Vibrational levels v = 0 to 3 of ¹¹B³²S⁻

The ¹Σ⁺ state of ¹¹B³²S⁻, not rotating, is modelled in cm⁻¹ on the whole line by

H = −5.949 d²/dx² + V, V = 40950y² + 700y³ + 2500y⁴ − 800y⁵, y = 1 − e⁻ˣ < 1.

Here x = 1.7(r − 1.696) for a bond length r in Å, and the reduced mass 8.1894 u gives the kinetic coefficient K = 5.949. V was fitted to CCSD(T)/def2-TZVPPD energies from 1.46 to 2.06 Å (rms error 7 cm⁻¹ about its unrounded minimum) and made to keep a single well outside that range; the rounded numbers define H.

Enclose the eigenvalues E₀ < … < E₃. Could a single Morse curve have these 4 levels? All claims are about this model, not about experiment.

Bounds, including derived ones and any figure marked "at least", are rounded outwards (lower ones down, upper ones up). Unless stated otherwise, widths and differences come from the printed numbers.

A lower bound on E₃ from a trial function needs one on E₄ first. The Morse curve M = 41200(y + 0.0005)² − 10 lies under V, since V − M ≈ 9.99 − 41.2y − 250y² + 700y³ + 2500y⁴ − 800y⁵ is never negative for y ≤ 1 (Sturm's theorem). Its levels, 990.6442(v + ½) − 5.949(v + ½)² − 10, are lower bounds by the min–max principle: E₀ ≥ 483.8, E₁ ≥ 1462.5, E₂ ≥ 2429.4, E₃ ≥ 3384.3 and E₄ ≥ 4327.4.

As trial functions take φ_v = exp(−(82.73 − v)x − 83.2e⁻ˣ) L_v^(165.46 − 2v)(166.4e⁻ˣ), with L a Laguerre polynomial. They are the eigenfunctions of a Morse curve close to 41180(y + 0.000361)², and their mean energies ε and variances σ² are rational. Kato's inequalities, ε − σ²/(β − ε) ≤ E_v ≤ ε + σ²/(ε − α) for E_(v−1) ≤ α < ε < β ≤ E_(v+1), pass each level's best bound so far to its neighbour. Going down, the first step is 3390.46393 − 19.989/(4327.4 − 3390.46393) for E₃. Going up from E₀ ≤ 492.3824, the first step is 1468.98822 + 6.972/976.60582 for E₁.

v | ε | σ² | lower | upper
0 | 492.38234 | 4.174 | 492.3780 | 492.3824
1 | 1468.98822 | 6.972 | 1468.9810 | 1468.9954
2 | 2435.02742 | 8.312 | 2435.0187 | 2435.0361
3 | 3390.46393 | 19.989 | 3390.4425 | 3390.4849

Lehmann's method uses all functions at once: if (H − λ)(H − 4327.4) is negative on a j-dimensional space, at least j levels lie between λ and 4327.4, and as at most 4 lie below that, E_(4−j) > λ. Take exp(−(79.73 + k)x − 83.2e⁻ˣ) for k = 0, …, N − 1, which span φ₀ to φ₃ at N = 4. With Ritz values from above, the widths, in parts per million of the fundamental (976.6 cm⁻¹), are as follows. The first row is the table above, and the others are taken before rounding. Only the first row's time includes optimizing the exponents.

functions | E₀ | E₁ | E₂ | E₃ | time
one each | 4.5 | 15 | 18 | 43 | 400 ms
N = 4 | 0.0096 | 1.2 | 3.5 | 20 | 6 ms
N = 8 | <0.001 | <0.001 | <0.001 | 0.24 | 10 ms
N = 12 | <0.001 | <0.001 | <0.001 | <0.001 | 20 ms

Combining the same 4 functions divides the width by 470 for E₀, and by 2.2 for E₃. For v = 1, ε is provably below E_v (by 9.0×10⁻⁵), so the mean alone would have been a false upper bound. The best of these enclosures for ¹¹B³²S⁻, rounded outwards, are:

v | E_v | E_v − 2E_(v−1) + E_(v−2)
0 | [492.37919, 492.37920] | –
1 | [1468.98831, 1468.98832] | –
2 | [2435.02639, 2435.02640] | [−10.57106, −10.57102]
3 | [3390.45402, 3390.45403] | [−10.61047, −10.61043]

A Morse spectrum has equal second differences, so these levels are not one. Extrapolating it from the lowest three gives 3E₂ − 3E₁ + E₀ for v = 3. That lies in [3390.49340, 3390.49347], and is too high by at least 0.039 cm⁻¹.

Gaps and ratios use the printed bounds unless stated. Intermediate decimals and uncertified values are each rounded from full precision.